A ring of 17 squares around 1/2 of a flux quantum

· A B · C
D E F G H
I ○ ○ ○ J
K ○ L M N
O P Q · ·

A flux f = 1/2 threads the hole ○, and the lettered unit squares are field-free, with Neumann walls. Bound the lowest eigenvalue λ₁ of the continuum magnetic Laplacian.

Bounds, including those on the difference between two levels, are rounded outwards (lower ones down, upper ones up). Gaps and that difference come from the printed bounds.

For an upper bound, let ψ have constant modulus, and let its phase change only across the strips from the hole to the outside: G, I, J, K, M and P of length 1; AE, BF and LQ of length 2; LMN of length 3. They cross at right angles in L and M, and add like resistors, to Σ1/length = 47/6, so λ₁ ≤ π²/(17×47/6) ≤ 0.0742.

From below, split ψ into its means on the squares and a remainder, which costs at least π². That gives 1/λ₁ ≤ 1/a + 1/π², where a is the lowest level of the squares' graph Laplacian, with the phase π on OP. Less 0.0353, that matrix has these Gaussian pivots:

square | neighbours | diagonal | pivot
A | B E | 1.9647 | 1.965
B | A F | 1.9647 | 1.456
C | H | 0.9647 | 0.965
D | E I | 1.9647 | 1.965
E | A D F | 2.9647 | 1.769
F | B E G | 2.9647 | 1.248
G | F H | 1.9647 | 1.163
H | C G J | 2.9647 | 1.069
I | D K | 1.9647 | 1.038
J | H N | 1.9647 | 0.968
K | I O | 1.9647 | 0.941
L | M Q | 1.9647 | 1.965
M | L N | 1.9647 | 1.456
N | J M | 1.9647 | 0.179
O | K P | 1.9647 | 0.512
P | O Q | 1.9647 | 0.013
Q | L P | 1.9647 | 0.073

All 17 are positive, so a > 0.0353 and λ₁ ≥ 0.0351. On Crouzeix–Raviart triangles of diameter h:

h | edges | Liu's bound | linear Ritz | gap/Ritz | time
1 | 118 | 0.0406 | 0.0520 | 22% | 10 ms
1/2 | 440 | 0.0432 | 0.0478 | 9.6% | 20 ms
1/4 | 1696 | 0.0444 | 0.0463 | 4.1% | 40 ms
1/8 | 6656 | 0.04492 | 0.04564 | 1.6% | 0.2 s

Given Liu's bound on a higher level, Lehmann–Goerisch with quartic elements encloses two.

f | graph bound | given | λ₁ | λ₂ | strips' bound
1/12 | 0.00116 | λ₃ ≥ 0.244 | 0.001475 to 0.001476 | 0.1715 to 0.1716 | π²/4794 ≤ 0.00206
1/6 | 0.00466 | λ₃ ≥ 0.276 | 0.005890 to 0.005891 | 0.1449 to 0.1450 | 2π²/2397 ≤ 0.00824
1/4 | 0.0103 | λ₃ ≥ 0.31 | 0.01319 to 0.01320 | 0.1189 to 0.1190 | 3π²/1598 ≤ 0.0186
1/3 | 0.0183 | λ₃ ≥ 0.345 | 0.02328 to 0.02329 | 0.09528 to 0.09529 | 8π²/2397 ≤ 0.0330
5/12 | 0.0280 | λ₃ ≥ 0.376 | 0.03565 to 0.03567 | 0.07464 to 0.07465 | 25π²/4794 ≤ 0.0515
1/2 | 0.0351 | λ₃ ≥ 0.391 | 0.04526 to 0.04527 | 0.06227 to 0.06228 | 6π²/799 ≤ 0.0742

At f = 1/2 they avoid crossing by 0.0170 to 0.0171, and the lower quartic state has these probabilities, in percent and uncertified:

   · 10.3 10.7    · 10.0
 7.6  9.4 10.3  9.9  9.0
 5.0    ○    ○    ○  6.6
 2.4    ○  0.8  2.4  4.4
 0.9  0.1  0.2    ·    ·